An interlayer exciton above a metal gate

The carriers' planes are d = 0.25 apart, and the nearer is 15 from the gate, so v = 1/√(r² + 0.0625) − 1/√(r² + 915.0625). In excitonic units the relative motion in the continuum plane has H = −½∇² + V, with V = −v. Enclose E, the lowest level with angular momentum m = 1.

Bounds are rounded outwards (lower ones down, upper ones up), and coefficients so as to raise the parabola. Gaps and percentages come from the printed numbers.

On radial functions, with measure r dr, H = −½(d²/dr² + (1/r)d/dr) + 0.5/r² + V. Near 0, v ≈ 480/121, and far out v ≈ 457.5/r³. Since V ≥ −1/r, the Coulomb level with no nodes, n = 3/2, gives E ≥ −1²/(2·1.5²) = −2/9. V is concave in r², so it lies below the parabola −0.3316 + 0.007197r² that touches at r = 4.1. Its frequency is ω = √0.014394, so E ≤ −0.3316 + 2ω ≤ −0.0916.

The positive function ψ = r (r + 110)^(−7.59) exp(−0.591r) has
  Hψ/ψ = V − 0.1746405 + 0.99/r − 4.58919/(r + 110) − 32.59905/(r + 110)².
Interval arithmetic shows that this exceeds −0.189 everywhere, so by Barta's theorem E does too.
Some values, each from the unrounded v:
r | r·v | V | parabola | Hψ/ψ
0.09 | 0.336 | −3.73 | −0.332 | 7.05
0.3 | 0.758 | −2.53 | −0.331 | 0.553
0.8 | 0.928 | −1.16 | −0.327 | −0.141
2 | 0.926 | −0.463 | −0.303 | −0.186
3 | 0.898 | −0.299 | −0.267 | −0.187
5 | 0.836 | −0.167 | −0.152 | −0.186
8 | 0.744 | −0.0930 | 0.129 | −0.185
20 | 0.448 | −0.0224 | 2.55 | −0.185

Temple's E ≥ ⟨H⟩ − variance/(ρ − ⟨H⟩) needs a floor ρ under all but one level of m = 1. Counting nodes in a staircase below V gives ρ = −0.049. The trial φ = r (1 + 0.96r)exp(−0.96r) has Hφ = r (1.8432 − 0.442368r)exp(−0.96r) + Vφ, so ⟨H⟩ ≈ 0.2304 − 0.4079 = −0.1775, the first term being kinetic, with variance 0.00428. Subtracting 0.00428/0.129 gives E ≥ −0.211.

Lehmann's and Ritz's bounds from r (1 + αr)exp(−αr), with a geometric sequence of α chosen afresh in each row. The moments (uncertified) are Ritz's, and the variance is that of the mixture with the highest Temple bound. Gaps are relative to the binding at the best upper bound.
functions | first α | ratio | ⟨r⟩ | ⟨v⟩ | variance | lower | upper | gap/binding | seconds, given the α
1 | 0.96 | – | 2.81 | 0.408 | 0.0043 | −0.211 | −0.177 | 0.19 | 0.007
2 | 0.88 | 3 | 2.99 | 0.393 | 3.5e-4 | −0.1834 | −0.1807 | 0.015 | 0.008
3 | 0.75 | 2 | 3.17 | 0.379 | 7.3e-5 | −0.18172 | −0.18131 | 0.0023 | 0.009
5 | 0.7 | 1.5 | 3.13 | 0.383 | 4.0e-6 | −0.181442 | −0.181420 | 1.2e-4 | 0.01
8 | 0.5 | 1.5 | 3.12 | 0.383 | 6.2e-8 | −0.18142357 | −0.18142327 | 1.7e-6 | 0.02
12 | 0.7 | 1.3 | 3.12 | 0.383 | 3.7e-9 | −0.1814233020 | −0.1814232932 | 4.9e-8 | 0.02

So −0.1814233020 ≤ E ≤ −0.1814232932. Half of the variance comes from r < 0.52 with one function, and from r < 8.2 with 12. Relative to the binding energy, the earlier lower bounds fall short of the best upper one by 22% (Coulomb) and 4.2% (Barta).

Some low levels:
m, level | lower | upper
0, 1 | −0.88921 | −0.88920
1, 1 | −0.18143 | −0.18142
0, 2 | −0.13518 | −0.13517
2, 1 | −0.04780 | −0.04779
1, 2 | −0.04687 | −0.04686
0, 3 | −0.03660 | −0.03659
So 2p lies at least 0.0462 below 2s, with which 1/r makes it degenerate. The first two s levels' upper bounds give binding energies in the ratio 6.6, against 9 for 1/r.